Weighted Anderson clusters for the spin-3/2 Heisenberg J₁–J₂ chain with biquadratic exchange

Each site n ∈ ℤ has a spin Sₙ of length 3/2 (ħ = 1), and

H = Σₙ [Sₙ·Sₙ₊₁ + 1.5 Sₙ·Sₙ₊₂ − 0.1 (Sₙ·Sₙ₊₁)² − 0.15 (Sₙ·Sₙ₊₂)²].

Bound the ground-state energy per site, e, by sharing each coupling among its copies in a finite cluster, equally and then optimally.

Gaps come from the printed, rounded bounds.

If the translates of K add up to H, then e is at least K's lowest level. All bounds are verified and rounded outwards. On S₁S₂S₃, equal shares give

K = (1/2) (S₁·S₂ + S₂·S₃) + (3/2) S₁·S₃ − (1/20) [(S₁·S₂)² + (S₂·S₃)²] − (3/20) (S₁·S₃)².

The sectors of K begin at −2157/320 ≈ −6.741 for total spin ½ (2 multiplets), −8.226 for 3/2 (4), −4.890 for 5/2 (3), −33/320 ≈ −0.103 for 7/2 (2) and 279/64 ≈ 4.359 for 9/2 (1). So e ≥ −8.226.

On S₁…S₅, equal shares give

K = (1/4) (S₁·S₂ + S₂·S₃ + S₃·S₄ + S₄·S₅) + (1/2) (S₁·S₃ + S₂·S₄ + S₃·S₅) − (1/40) [(S₁·S₂)² + (S₂·S₃)² + (S₃·S₄)² + (S₄·S₅)²] − (1/20) [(S₁·S₃)² + (S₂·S₄)² + (S₃·S₅)²].

The lowest sectors of K begin at −6.761 for total spin ½ (20 multiplets), −7.1802 for 3/2 (34), −6.215 for 5/2 (36) and −4.817 for 7/2 (30). So e ≥ −7.181.

The lowest multiplet has ⟨S₁·S₂⟩ = −0.44, ⟨S₂·S₃⟩ = −0.06, ⟨S₃·S₄⟩ = −0.06 and ⟨S₄·S₅⟩ = −0.44; ⟨S₁·S₃⟩ = −2.92, ⟨S₂·S₄⟩ = −3.67 and ⟨S₃·S₅⟩ = −2.92; ⟨(S₁·S₂)²⟩ = 5.37, ⟨(S₂·S₃)²⟩ = 5.09, ⟨(S₃·S₄)²⟩ = 5.09 and ⟨(S₄·S₅)²⟩ = 5.37; ⟨(S₁·S₃)²⟩ = 9.69, ⟨(S₂·S₄)²⟩ = 13.59 and ⟨(S₃·S₅)²⟩ = 9.69. To first order, moving part of a positive coupling to a copy with a higher mean, or of a negative coupling to a copy with a lower mean, raises the level. Optimizing and rounding gives

K = 0.23 S₁·S₂ + 0.27 S₂·S₃ + 0.27 S₃·S₄ + 0.23 S₄·S₅ + 0.73 S₁·S₃ + 0.04 S₂·S₄ + 0.73 S₃·S₅ + 0.01 (S₁·S₂)² − 0.06 (S₂·S₃)² − 0.06 (S₃·S₄)² + 0.01 (S₄·S₅)² − 0.08 (S₁·S₃)² + 0.01 (S₂·S₄)² − 0.08 (S₃·S₅)².

The lowest sectors of K begin at −6.581 for total spin ½, −6.604 for 3/2, −6.601 for 5/2 and −6.622 for 7/2. So e ≥ −6.622. This cluster's −6.594 in the table below uses the shares before rounding.

Matrix-product states of bond dimension χ give e ≤ −5.584 (χ = 2), −5.994 (χ = 4), −6.122 (χ = 8), −6.165 (χ = 16), −6.191 (χ = 32) and −6.198 (χ = 48). The table has each cluster's lower bound with equal shares, that level's total spin, and the bound with optimized shares. A gap is the distance to −6.198 as a fraction of that bound's depth below the infinite-temperature energy of −75/64.

cluster | states | equal shares | total spin | gap | optimized | gap | time
S₁S₂S₃ | 64 | −8.226 | 3/2 | 40% | −8.226 | 40% | 0.01 s
S₁…S₄ | 256 | −8.547 | 0 | 47% | −8.226 | 40% | 0.03 s
S₁…S₅ | 1024 | −7.181 | 3/2 | 20% | −6.594 | 7.9% | 0.2 s
S₁…S₆ | 4096 | −7.240 | 0 | 21% | −6.582 | 7.6% | 1 s
S₁…S₇ | 16384 | −6.706 | ½ | 10% | −6.530 | 6.6% | 5 s

So −6.530 ≤ e ≤ −6.198. The lower bound comes from the row S₁…S₇, by a separate certificate that is not printed. Optimized, S₁…S₅ already beats the −6.706 of seven spins with equal shares. On S₁…S₆ optimizing gains 0.658. With the rest kept equal, reweighting Sₙ·Sₙ₊₁ alone recovers 93% of the unrounded gain; Sₙ·Sₙ₊₂ alone, 2%; (Sₙ·Sₙ₊₁)² alone, 79%; (Sₙ·Sₙ₊₂)² alone, 2% (separate gains need not add up).

On S₁…S₇, the rounded shares below, listed from left to right, prove e ≥ −6.533. This cluster's −6.530 in the table above uses the shares before rounding. At the optimum, some state of the lowest level gives all copies of a term one mean. The means are uncertified.

term | copies' means at equal shares | new shares | common mean at the optimum | trial state
Sₙ·Sₙ₊₁ | −1.68, 0.56, −0.45, −0.45, 0.56, −1.68 | 0.14, 0.18, 0.18, 0.18, 0.18, 0.14 | −0.145 | −0.205
Sₙ·Sₙ₊₂ | −2.99, −2.96, −2.52, −2.96, −2.99 | 0.36, 0.04, 0.7, 0.05, 0.35 | −2.929 | −2.729
(Sₙ·Sₙ₊₁)² | 5.32, 4.02, 4.88, 4.88, 4.02, 5.32 | 0, −0.04, −0.01, −0.01, −0.04, 0 | 5.397 | 5.757
(Sₙ·Sₙ₊₂)² | 9.47, 9.71, 7.68, 9.71, 9.47 | −0.04, 0, −0.07, 0, −0.04 | 9.675 | 8.825

Periodic rings have the uncertified energies per site −5.1926 for 6 sites (above [−6.530, −6.198]), −6.2126 for 7 (inside) and −6.5117 for 8 (inside).